3-state Potts model on the double hcp lattice, with J₁, J₁′, J₁″ and J₃

The infinite double hcp lattice has sites (0,0,0), (0,0,2) of type A and (0,1,−1), (1,0,1) of type B, repeated with periods (1,1,0), (−1,2,0) and (0,0,4), with metric R² = x² + xy + y² + 2z². Each site has one of 3 colours s, and H = Σ J δ(sᵢ, sⱼ), counting each pair once, with couplings labelled by symmetry class.

class | R² | example | pairs per site
1 | 3 | (0,0,0) to (1,0,1), A–B | 3
1′ | 3 | (0,0,0) to (1,1,0), A–A | 3/2
1″ | 3 | (1,0,1) to (0,2,1), B–B | 3/2
3 | 8 | (0,0,0) to (0,0,2), A–A | 1/2

Bound the ground-state energy per site, E₀, for (J₁, J₁′, J₁″, J₃) = (4, 3, 2, 3), (5, 2, 2, 1) and (6, 6, 7, −1).

With spatial averages P = ⟨δ(sᵢ, sⱼ)⟩, the energy per site is E = 3J₁P₁ + (3/2)J₁′P₁′ + (3/2)J₁″P₁″ + (1/2)J₃P₃. An inequality that holds in every state of a small cluster can be averaged over all the cluster's symmetry images. That makes it a linear constraint on these moments in any configuration, periodic or not. Below, a, b, c, … are the values on a cluster's sites, in order, and brackets give the classes of their pairs. Each step adds a constraint that the last optimum violates, and minimizes E again. The steps were picked from a wider search, with the final certificate known.

For (4, 3, 2, 3), E = 12P₁ + (9/2)P₁′ + 3P₁″ + (3/2)P₃. Term by term, E ≥ 0 at the moments (P₁, P₁′, P₁″, P₃) = (0, 0, 0, 0).
On the regular tetrahedron a (2,−1,0), b (0,0,0), c (1,1,0), d (1,0,1) [ad, bd, cd in class 1; ab, ac, bc in 1′], unit weights give ⟨Σ N²⟩ = 4 + 6P₁ + 6P₁′ ≥ 4+1+1, or L₁ = −1 + 3P₁ + 3P₁′ ≥ 0. Here N is the total weight of the sites of one colour, and 3 integers with a given sum have the least Σ N² when as equal as possible. It was −1 at the last optimum; now linear programming gives E ≥ 3/2 at (0, 1/3, 0, 0).
On the tetrahedron a (0,0,0), b (0,−1,1), c (1,0,1), d (0,0,2) [ab, ac, bd, cd in 1; bc in 1″; ad in 3], unit weights give ⟨Σ N²⟩ = 4 + 8P₁ + 2P₁″ + 2P₃ ≥ 4+1+1, or L₂ = −1 + 4P₁ + P₁″ + P₃ ≥ 0. It was −1; now E ≥ 3 at (0, 1/3, 0, 1).
On the regular tetrahedron a (0,0,0), b (0,−1,1), c (1,0,1), d (−1,1,1) [ab, ac, ad in 1; bc, bd, cd in 1″], unit weights give ⟨Σ N²⟩ = 4 + 6P₁ + 6P₁″ ≥ 4+1+1, or L₃ = −1 + 3P₁ + 3P₁″ ≥ 0. It was −1; now E ≥ 7/2 at (0, 1/3, 1/3, 2/3).
On the triangular bipyramid a (0,0,0), b (0,−1,1), c (1,0,1), d (−1,1,1), e (0,0,2) [ab, ac, ad, be, ce, de in 1; bc, bd, cd in 1″; ae in 3], unit weights give ⟨Σ N²⟩ = 5 + 12P₁ + 6P₁″ + 2P₃ ≥ 4+4+1, or L₄ = −2 + 6P₁ + 3P₁″ + P₃ ≥ 0. It was −1/3; now E ≥ 15/4 at (0, 1/3, 1/2, 1/2).
The certificate is E − 15/4 = (3/2)L₁ + (3/4)L₂ + (3/4)L₄, in which no term is negative. From above, a search of periodic cells suggests colour 1 at (0,0,0), (3,0,0), (1,1,2), (0,3,2); colour 2 at (1,1,0), (0,2,1), (1,3,1), (0,0,2), (2,0,3), (3,1,3); otherwise colour 3, with periods (2,2,0), (−2,4,0), (0,0,4) (16-site cell). Per cell 8 of 48, 4 of 24, 8 of 24 and 0 of 8 pairs are alike, and the moments are (1/6, 1/6, 1/3, 0), so E₀ = 15/4.
Relative to the ordering energy (a uniformly random configuration’s energy minus this one’s), 7 − 15/4 = 13/4, the gap went 115%, 69%, 23%, 7.7%, 0, and dropping one constraint reopens it to 46% (L₁), 7.7% (L₂) or 7.7% (L₄). The simpler choice of colour 1 where 4x + 3z ≡ 0, 3, 9, 10 mod 12; colour 2 for 1, 2, 4, 7; otherwise colour 3 (12-site cell) has moments (1/3, 0, 0, 0), so the certificate's nonzero term is L₂ = 1/3, and it lies (3/4)·(1/3) = 1/4 above the lower bound.

For (5, 2, 2, 1), E = 15P₁ + 3P₁′ + 3P₁″ + (1/2)P₃. With L₁ to L₄, E ≥ 5/2 at (0, 1/3, 1/3, 1).
The certificate is E − 5/2 = L₁ + L₄ + 6P₁ + (1/2)(1 − P₃). Take colour 1 where x − y ≡ 0, 4, 5 mod 9; colour 2 for 3, 7, 8; otherwise colour 3 (12-site cell). Per cell 0 of 36, 6 of 18, 6 of 18 and 6 of 6 pairs are alike, which matches the optimum, so E₀ = 5/2.
Relative to the ordering energy, 43/6 − 5/2 = 14/3, dropping one constraint reopens the gap to 21% (L₁) or 3.6% (L₄). For general couplings the multipliers are J₁′/2 on L₁, J₁″/2 on L₄, (6J₁ − 3J₁′ − 6J₁″)/2 on P₁ and (J₁″ − J₃)/2 on (1 − P₃). Varying J₃ alone, the proof holds for J₃ ≤ 2.

For (6, 6, 7, −1), E = 18P₁ + 9P₁′ + (21/2)P₁″ − (1/2)P₃. With L₁ to L₄, E ≥ 11/2 at (1/3, 0, 0, 1).
The certificate is E − 11/2 = 3L₁ + 3L₃ + (3/2)P₁″ + (1/2)(1 − P₃). Take colour 1 where 4x + 3z ≡ 0, 3, 6, 9 mod 12; colour 2 for 1, 2, 8, 11; otherwise colour 3 (12-site cell). Per cell 12 of 36, 0 of 18, 0 of 18 and 6 of 6 pairs are alike, which matches the optimum, so E₀ = 11/2.
Relative to the ordering energy, 37/3 − 11/2 = 41/6, dropping one constraint reopens the gap to 37% (L₁) or 22% (L₃). For general couplings the multipliers are J₁′/2 on L₁, (2J₁ − J₁′)/2 on L₃, (3J₁′ + 3J₁″ − 6J₁)/2 on P₁″ and −J₃/2 on (1 − P₃). Varying J₁′ alone, the proof holds for 5 ≤ J₁′ ≤ 12. Below 5 the structure is beaten by colour 1 where x − y ≡ 0, 4, 5 mod 9; colour 2 for 3, 7, 8; otherwise colour 3 (12-site cell), with moments (0, 1/3, 1/3, 1).

The searches whose results were kept took 0.3 s.